Weighted cluster bounds for the site-dependent Hubbard model on the chain at n = 1

Spin-½ electrons move on an infinite one-dimensional lattice with sites A and B in each cell. Each cell's bonds, with the far end's cell offset in brackets, are A–B, B–A(1). Each site has two bonds.

  H = −Σ_bonds t T_ij + Σ_sites (U/2) q_i²,

with T_ij = Σ_σ (c†_iσ c_jσ + h.c.) and q_i = n_i − 1. Here t = 1; U = 6 on A; U = −4 on B. There is n = 1 electron per site, and e is the ground-state energy per site. How well do clusters of 2 to 8 sites, and stars, bound e from below?

Bounds are rounded outwards (lower ones down, upper ones up), and levels are rounded down unless marked “about”. Unless stated otherwise, gaps and percentages come from the printed numbers.

Single bonds. Sharing each site's terms equally among its bonds writes H as a sum of two-site operators h.
  2 per cell (1 = A, 2 = B): h = −T_12 + 1.5 q_1² − q_2². Its covalent and even ionic singlets form [[0, −2], [−2, 0.5]]. With N = 0 to 4 electrons the lowest levels are 0.5, 0.25 − 0.25√41 ≥ −1.3508, 0.25 − 0.25√65 ≥ −1.7656, 0.25 − 0.25√41 ≥ −1.3508 and 0.5.
The minima add, so e ≥ 2 × (−1.7656)/2 = −1.7656.

Stars. Give each site its own terms and half of each of its bonds. Its neighbours then enter through a single orbital 2, with hopping ½√(Σt²).
  A: Σt² = 2 × 1², so h = −√0.5 T_12 + 3 q_1², with lowest levels 3, 1.5 − 0.5√11 ≥ −0.1584, 1.5 − 0.5√17 ≥ −0.5616, 1.5 − 0.5√11 ≥ −0.1584 and 3 for N = 0 to 4.
  B: Σt² = 2 × 1², so h = −√0.5 T_12 − 2 q_1², with lowest levels −2, −1 − 0.5√6 ≥ −2.2248, −1 − √3 ≥ −2.7321, −1 − 0.5√6 ≥ −2.2248 and −2 for N = 0 to 4.
So e ≥ [−0.5616 − 2.7321]/2 ≥ −1.6469.

Upper bounds come from trial states. Uncorrelated sites, filled at random so as to minimize just the on-site terms, have energy −1. A Hartree–Fock state in a doubled cell (local spins up to 0.44, hardly any net spin, densities that differ by up to 1.76 on equivalent sites) gives e ≤ −1.2200. Matrix-product states of bond dimension 16, 40 and 100 give e ≤ −1.3063, −1.3115 and −1.3124. A gap is the distance from a lower bound to −1.3124, relative to the energy −1 + 1.3124 = 0.3124 gained over the uncorrelated sites.

Anderson's clusters. Averaging a ground state over the lattice's symmetries keeps its energy and gives equivalent terms equal means. So if a cluster operator h has the same total coefficient, for each type of term, as one cell of H, then 2e = ⟨h⟩, which is at least the lowest level λ of h over all sectors of particle number and Sᶻ. Particle–hole symmetry makes a chemical potential unnecessary. A cluster's means refer to the lowest state of h, or to a mixture if there are several. The table gives the lower bound on e when each total is shared equally, and when the shares are optimized. Sites are named by position, so B1 is site B of cell 1.
row | sites | bonds | largest sector | equal weights | optimized | gap | seconds
(a) | A0 B0 A1 | 2 | 9 | −1.4523 | −1.4523 | 45% | <0.1
(b) | A0 B0 A1 B1 | 3 | 36 | −1.4289 | −1.3974 | 27% | <0.1
(c) | A0 B0 A1 B1 A2 | 4 | 100 | −1.3892 | −1.3675 | 18% | <0.1
(d) | A0 B0 A1 B1 A2 B2 | 5 | 400 | −1.3827 | −1.3474 | 11% | 0.4
(e) | A0 B0 A1 B1 A2 B2 A3 | 6 | 1225 | −1.3658 | −1.3388 | 8.5% | 0.6
(f) | A0 B0 A1 B1 A2 B2 A3 B3 | 7 | 4900 | −1.3642 | −1.3343 | 7.0% | 21
Optimized, (d) with 6 sites beats every equal-weight row.

Number the sites as listed, from 1. Row (b) has bonds 12 23 34. Its optimized weights round to
  h = −0.63 T_12 − T_23 − 0.37 T_34 + 0.99 q_1² + 2.01 q_3² − 1.5 q_2² − 0.5 q_4².
With 0, 1, 2, … electrons the lowest levels are about 1.00, −1.34, −2.60, −2.775, −2.795, −2.775, −2.60, −1.34, 1.00. The proved minimum gives e ≥ −2.7948/2 = −1.3974.

Row (c) has bonds 12 23 34 45. Its optimized weights round to
  h = −0.66(T_12 + T_45)/2 − 1.34(T_23 + T_34)/2 + 0.95(q_1² + q_5²)/2 + 2.05 q_3² − 2(q_2² + q_4²)/2.
The levels are about 1.00, −1.32, −1.97, −2.50, −2.687, −2.735, −2.687, −2.50, −1.97, −1.32, 1.00. The proved minimum gives e ≥ −2.7351/2 ≥ −1.3676. A separate certificate, not shown, has less rounded coefficients, and its own minimum over all particle numbers gives −1.3675.

Row (d) has bonds 12 23 34 45 56. Its optimized weights round to
  h = −0.17 T_12 − 0.49 T_23 − 0.64 T_34 − 0.51 T_45 − 0.19 T_56 + 0.26 q_1² + 1.7 q_3² + 1.04 q_5² − 0.65 q_2² − 1.14 q_4² − 0.21 q_6².
The levels are about 1.00, −0.94, −2.16, −2.47, −2.62, −2.693, −2.695, −2.693, −2.62, −2.47, −2.16, −0.94, 1.00. The proved minimum gives e ≥ −2.6949/2 ≥ −1.3475. A separate certificate with less rounded coefficients gives −1.3474.

Row (e) has bonds 12 23 34 45 56 67. In its certificate, h is the sum over rows of the coefficient times the average of the operators.
operators | equal share | mean at equal shares (uncertified) | optimized coefficient, rounded
T_ij, total −2:
  T_12, T_67 | 1/3 | 0.95 | −0.28
  T_23, T_56 | 1/3 | 1.09 | −0.7
  T_34, T_45 | 1/3 | 1.05 | −1.02
q_i² on A, total 3:
  q_1², q_7² | 1/2 | 0.17 | 0.41
  q_3², q_5² | 1/2 | 0.30 | 2.59
q_i² on B, total −2:
  q_2², q_6² | 2/3 | 0.68 | −1
  q_4² | 1/3 | 0.69 | −1
The levels are about 1.00, −0.56, −1.97, −2.22, −2.46, −2.59, −2.670, −2.677, −2.670, −2.59, −2.46, −2.22, −1.97, −0.56, 1.00. The proved minimum gives e ≥ −2.6775/2 ≥ −1.3388. Equal weights let ⟨T_23⟩ exceed ⟨T_12⟩ by 0.14, and the optimum brings both to about 1.00.

Reweighting (e) gains 0.0270, or 51% of its gap at equal weights. By the unrounded bounds of separate runs, reweighting only q_i² gives 44% of that gain and only T_ij gives 6%.

The gap 0.0264 of (e) splits among the terms of H by the difference of their uncertified means:
term | coefficient per site | mean in the bound | in the best trial state | part of the gap
T_ij | −1 | 0.9995 | 0.9251 | 0.074
q_i² on A | 1.5 | 0.2366 | 0.2202 | −0.025
q_i² on B | −1 | 0.6942 | 0.7175 | −0.023

Result: −1.3343 ≤ e ≤ −1.3124, a gap of 7.0%. The lower bound comes from row (f), by a separate certificate that is not shown. The best mean-field energy found, −1.2200, is too high by 0.0924 to 0.1143.